⁶⁰Ni in the p3/2–f5/2–p1/2–g9/2 shell model with pairing and quadrupole forces

⁶⁰Ni is modelled as four neutrons outside an inert ⁵⁶Ni core, in the finite basis of the orbits 1p3/2, 0f5/2, 1p1/2 and 0g9/2 at ε = 0, 0.8, 1.1 and 3.5 MeV. They interact only through pairing of time-reversed states, with G = 0.3 MeV (so that a J = 0 pair in one orbit gains (j + ½)G), and the force −0.1 MeV·(r₁r₂/b²)² P₂(cos θ₁₂) between distinct nucleons, for oscillator orbitals of length b. Bound the ground-state energy E, the lowest of 701 levels.

Bounds are rounded outwards (lower ones down, upper ones up). Gaps come from the printed numbers.

Some diagonal elements of the interaction V, in MeV:
p3/2–p3/2, J = 0, 2: −1.00, 0.24
p3/2–f5/2, J = 1…4: −0.30, −0.01, 0.31, −0.08
p3/2–p1/2, J = 1, 2: 0.41, 0.08
f5/2–f5/2, J = 0, 2, 4: −1.36, −0.05, 0.23
f5/2–p1/2, J = 2, 3: −0.06, 0.28
p1/2–p1/2, J = 0: −0.30
Between J = 0 pairs in p3/2, f5/2, p1/2, g9/2, V ≈ [−1.00, −0.83, −1.00, −0.95; −0.83, −1.36, −1.00, −1.16; −1.00, −1.00, −0.30, −0.67; −0.95, −1.16, −0.67, −2.23].

Average over all determinants of (p3/2)⁴. Pair counts times means of the unrounded V are 6·0.035 for p3/2–p3/2. With Σε = 0, this centroid, which E can't exceed, is about 0.21.

H is the sum over 6 pairs of V + (ε₁ + ε₂)/3, whose lowest eigenvalues are at least −3.246 (J = 0⁺), −0.342 (J = 2⁺), −0.114 (J = 0⁺) and −0.034 (J = 1⁺). So E ≥ 6·(−3.246) ≥ −19.48. By Yang's bound one pair state holds at most 4·20/(2·22) = 20/11 pairs, so filling the multiplets gives E ≥ (20/11)·(−3.246) + (46/11)·(−0.342) ≥ −7.34.

Minimizing ⟨H⟩ over two-body density matrices that obey necessary conditions gives a lower bound. Coupled to good angular momentum, the matrix has 65 entries. D, Q and G require ⟨O†O⟩ ≥ 0 for O = aa, a†a† and a†a, and T1 and T2 require ⟨O†O + OO†⟩ ≥ 0 for a†a†a† and a†a†a, in blocks labelled by the rank and parity of O. Where a row's optimum clearly violates a block not yet imposed, one is named.
conditions | blocks, largest size | E ≥ | gap | violated eigenvalue | time
D | 13, 6 | −19.473 | 487% | G(1⁺): −0.66 | 30 ms
DQ | 26, 6 | −19.473 | 487% | G(1⁺): −0.66 | 50 ms
DG | 29, 9 | −3.418 | 8.1% | T2(3/2⁻): −0.045 | 80 ms
DQG | 42, 9 | −3.418 | 8.1% | T2(3/2⁻): −0.045 | 90 ms
+T1 | 63, 16 | −3.418 | 8.1% | T2(3/2⁻): −0.045 | 0.2 s
+T2 | 88, 50 | −3.219 | 2.2% | – | 1 s
From above, Hartree–Fock (0.1 s) gives 0.153, seniority 0 (9 states, 7 ms) gives −3.005 and diagonalization in the better parity sector (365 states, 20 ms) gives −3.146. So −3.219 ≤ E ≤ −3.146 MeV, with the lower bound from the +T2 row, whose own certificate isn't printed. Gaps to that upper bound are shares of 3.356 MeV, the trial state's gain below the centroid.

In the trial state, the DQG certificate's squares make up its gap of 0.272 MeV (D 60%, G 40%). Of its 16 G blocks, these matter most. Listed, from unrounded values, are the lowest eigenvalue at the DQ optimum, the MeV lost if the block is dropped, its squares' value in the trial state, and the main transitions in its leading square.
block | eigenvalue | loss | value | transitions
(1⁺) | −0.66 | 0.90 | 0.03 | 74% g9/2→g9/2, 14% f5/2→f5/2, 7% p3/2→p3/2
(3⁺) | −0.66 | 0.062 | 0.03 | 98% g9/2→g9/2
(2⁺) | −0.63 | 0.026 | 0.02 | 32% p1/2→p3/2, 29% f5/2→p3/2, 12% p3/2→f5/2
(3⁻) | −0.29 | 0.022 | 0.01 | 89% g9/2→p3/2, 7% g9/2→f5/2
(2⁻) | −0.25 | 0.0085 | 0.003 | 92% g9/2→f5/2, 8% f5/2→g9/2
(4⁻) | −0.29 | 0.0085 | 0.01 | 71% g9/2→p1/2, 15% g9/2→p3/2, 8% p1/2→g9/2

The orbits' occupations (uncertified), and the number of pairs in the fullest J = 0 state, with I the total spin:
optimum | p3/2 | f5/2 | p1/2 | g9/2 | pairs | ⟨I²⟩
DQ | 1.31 | 1.31 | 0.61 | 0.77 | 6.00 | −71.8
DQG | 1.74 | 1.60 | 0.37 | 0.29 | 1.64 | 0.0
+T1 | 1.74 | 1.60 | 0.37 | 0.29 | 1.64 | 0.0
+T2 | 1.85 | 1.50 | 0.38 | 0.27 | 1.61 | 0.02
Hartree–Fock | 2.07 | 1.78 | 0.15 | 0 | 0.46 | 9.7
seniority 0 | 1.88 | 1.48 | 0.40 | 0.25 | 1.65 | 0
diagonalization | 1.84 | 1.53 | 0.37 | 0.25 | 1.61 | 0

With ⟨H⟩ ≤ −3.14 added, the last rung proves that the lowest state has, on average, 1.50 to 2.19 nucleons in p3/2, 1.18 to 1.84 in f5/2, 0.20 to 0.59 in p1/2 and 0.12 to 0.46 in g9/2. So p3/2 holds at least 1.81 fewer than the 4 of simple filling.